Lower bounds from smaller clusters, for charges (+4, −1, −1, −2) of masses (5, 1.5, 1.5, 1) in a plane

Four point charges move in a continuous plane, with H = Σ pᵢ²/2mᵢ + Σᵢ<ⱼ qᵢqⱼ/rᵢⱼ and ħ = 1. Particles 1 to 4 have charges +4, −1, −1, −2 and masses 5, 1.5, 1.5, 1. E is the bottom of the spectrum, at zero total momentum, with identical particles symmetric in space. Labels such as 12 name groups of particles. Bound E by splitting H.

Bounds are rounded outwards (lower ones down, upper ones up). Gaps, and percentages of them, come from the printed numbers.

If H is split into pieces, E is at least the sum of their ground energies. An attraction −g/r with kinetic energy νk²/2, where the momentum k is conjugate to the separation, has the ground energy −2g²/ν. An isolated pair has ν = 1/mᵢ + 1/mⱼ:
attracting pairs | g | ν | energy alone
12, 13 | 4 | 13/15 | −36.92
14 | 8 | 1.2 | −320/3

Drop the repulsions (23, 24, 34) and divide each particle's kinetic energy equally among its attractions. Rounded down, the pairs get ν₁₂ = ν₁₃ = 11/15; ν₁₄ = 16/15, so E ≥ −2[2 × 16/(11/15) + 64/(16/15)] ≥ −207.28. Better, particle 1 gives all to 14. Then ν₁₂ = ν₁₃ = 2/3; ν₁₄ = 1.2, and E ≥ −2[2 × 16/(2/3) + 64/1.2] ≥ −202.67.

At zero total momentum p₁ can be eliminated, and any combination Σcₙpₙ with cⱼ − cᵢ = 1 (and c₁ = 0) is conjugate to the separation of i and j. A semidefinite program picks
k₁₂ = p₂ + 0.11p₃ + 0.06p₄, ν₁₂ = 0.837
k₁₃ = 0.11p₂ + p₃ + 0.06p₄, ν₁₃ = 0.837
k₁₄ = 0.12p₂ + 0.12p₃ + p₄, ν₁₄ = 1.19
To three decimals, Σνk² is 0.864p₂² + 0.864p₃² + 1.196p₄² + 0.403p₂·p₃ + 0.397p₂·p₄ + 0.397p₃·p₄, and twice the kinetic energy is 0.867p₂² + 0.867p₃² + 1.2p₄² + 0.4p₂·p₃ + 0.4p₂·p₄ + 0.4p₃·p₄. Unrounded, the latter minus the former is positive semidefinite. So E ≥ −2[2 × 16/0.837 + 64/1.19] ≥ −184.03.

A triple can also keep part of a repulsion. Each takes a positive part of the kinetic form, which fixes its three ν (rounded here, with their shares of the isolated values; the rest of each is spent in triples that lack that pair). Its energy is at least inf (hφ)/φ for its Hamiltonian h and any φ > 0 (Barta). Here log φ is a polynomial of 255 terms in compactified distances, and Bernstein expansions verify the infimum. With optimized shares:
123: potential −1.24/r₁₂ − 1.24/r₁₃ + 1/r₂₃, with ν₁₂ = 0.3075 (35%), ν₁₃ = 0.3075 (35%), ν₂₃ = 0.3558 (27%). Its pair 12 alone would have −10.00, and the triple is above −12.502.
124 (and likewise 134): potential −2.76/r₁₂ − 4/r₁₄ + 2/r₂₄, with ν₁₂ = 0.5560 (64%), ν₁₄ = 0.6000 (50%), ν₂₄ = 0.8295 (50%). Its pair 14 alone would have −53.33, and the triple is above −59.014.
So E ≥ −12.502 − 2 × 59.014 ≥ −130.53.

From above, 200 correlated Gaussians give E ≤ −128.63, in ball arithmetic. Relative to that energy:
pieces | E ≥ | gap | seconds
pairs, equal shares | −207.28 | 61% | –
pairs, tuned shares | −202.67 | 58% | –
pairs, mixed momenta | −184.03 | 43% | 0.02
triples | −130.53 | 1.5% | 69
Thus −130.53 ≤ E ≤ −128.63, from the row for triples. Triples close 97% of the gap that pairs leave.

The rest is uncertified. The triples' own trial energies add up to −129.72, so up to about 43% of their gap comes from bounding them, and the rest from the splitting. With the repulsions dropped, the best triples would give about −183. In the Gaussian state the repulsion is 6.36 (23) and 35.0 (24, 34), or 75% of the pairs' gap of 55.40. Each triple's mean in that state exceeds its bound. The last column is the loss, relative to |E|, of the best splitting without that triple and its copies.
triple | mean | excess, over all copies | loss without it
123 | −12.011 | 0.491 | 5.3%
124 (×2) | −58.310 | 1.408 | 33%

The relaxations' optimal ⟨1/r⟩, beside the Gaussian state's:
pairs | coupling | pairs' optimum | triples' optimum | Gaussians
12, 13 | −4 | 19.1 | 12 | 12.2
14 | −8 | 26.9 | 25 | 25.1
23 | +1 | dropped | 5.9 | 6.36
24, 34 | +2 | dropped | 8.4 | 8.74